A renormalized lower bound for the cluster chain in a field

Each site n ∈ ℤ has a spin ½, with Pauli matrices Xₙ, Yₙ, Zₙ, and

H = Σₙ [−XₙZₙ₊₁Xₙ₊₂ − 0.75 Zₙ].

Bound the ground-state energy per site, e, by consistent marginals that a matrix-product tensor compresses.

Bounds are rounded outwards (lower ones down, upper ones up). Gaps come from the printed numbers.

Take the matrix-product state with A(↑) = [[2, 0], [0, −2]] and A(↓) = [[1, −1], [1, 1]]. On the entries 11, 12, 22 of a symmetric M, its transfer map M → ΣAMAᵀ is [[5, −2, 1], [1, −4, −1], [1, 2, 5]], with leading eigenvalue 6. Contracting with the fixed point [[0.500, 0], [0, 0.500]] (shown rounded) on both sides gives ⟨XₙZₙ₊₁Xₙ₊₂⟩ = 0.8889 and ⟨Zₙ⟩ = 0.3333, so e ≤ −1.1388. Bond dimension χ = 48 gives e ≤ −1.14647. The best product state found has −0.94531, which puts the correlation energy at about 0.20116. Gaps to −1.14647, in brackets below, are fractions of that.

Minimizing the energy over density matrices of a window whose left and right marginals agree gives e ≥ −1.25001 on 3 sites (51%), −1.25001 on 4 (51%), −1.185 on 5 (19%), −1.185 on 6 (19%), −1.165 on 7 (9.2%) and −1.165 on 8 (9.2%), the last in 11 s.

Beyond six sites, keep only ω = (1⊗W⊗1)ρ(1⊗W⊗1)ᵀ, of side 4χ², where W sends the inner spins to the product of their matrices: ↑↑ → [[4, 0], [0, 4]], ↑↓ → [[2, −2], [−2, −2]], ↓↑ → [[2, 2], [2, −2]], ↓↓ → [[0, −2], [2, 0]], and so on. If R and L multiply in one more spin's matrix on the right and on the left, the next length's ω′ ⪰ 0 has tr_right ω′ = (1⊗R)ω(1⊗R)ᵀ and tr_left ω′ = (L⊗1)ω(L⊗1)ᵀ. The state is also averaged over the rotation by π about z, which the six-site ρ must respect. The true state meets all these conditions whatever the tensor, so each entry below is a lower bound on e. A column ends when it stalls, closes the gap or grows costly.

sites | side of ρ | the tensor above | a χ = 3 tensor with energy −1.1411 | a χ = 4 tensor with energy −1.1426
8 | 256 | −1.165 (9.2%), 0.2 s | −1.165 (9.2%), 0.5 s | −1.165 (9.2%), 2 s
12 | 4096 | −1.1530 (3.2%), 0.3 s | −1.1524 (2.9%), 2 s | −1.1517 (2.6%), 14 s
16 | 65536 | −1.1509 (2.2%), 0.5 s | −1.1498 (1.7%), 2 s | −1.1485 (1.0%), 27 s
24 | 2²⁴ | −1.1505 (2.0%), 0.8 s | −1.1490 (1.3%), 5 s | −1.14720 (0.36%), 52 s
32 | 2³² | −1.15041 (2.0%), 0.9 s | −1.1490 (1.3%), 7 s | not run

Compression leaves a gap of 0.00073 at best in this table, 25 times smaller than the 0.01853 of eight full sites. A random χ = 2 tensor gives −1.163 (8.2%) on 12 sites. Altogether −1.14720 ≤ e ≤ −1.14647. The lower bound comes from the table's entry for 24 sites and χ = 4, and the upper from the state with χ = 48, by separate certificates that are not printed.

uncertified mean | optimum on 24 sites, χ = 4 | a trial state of large χ
XₙZₙ₊₁Xₙ₊₂ | 0.8353 | 0.8394
Zₙ | 0.4159 | 0.4095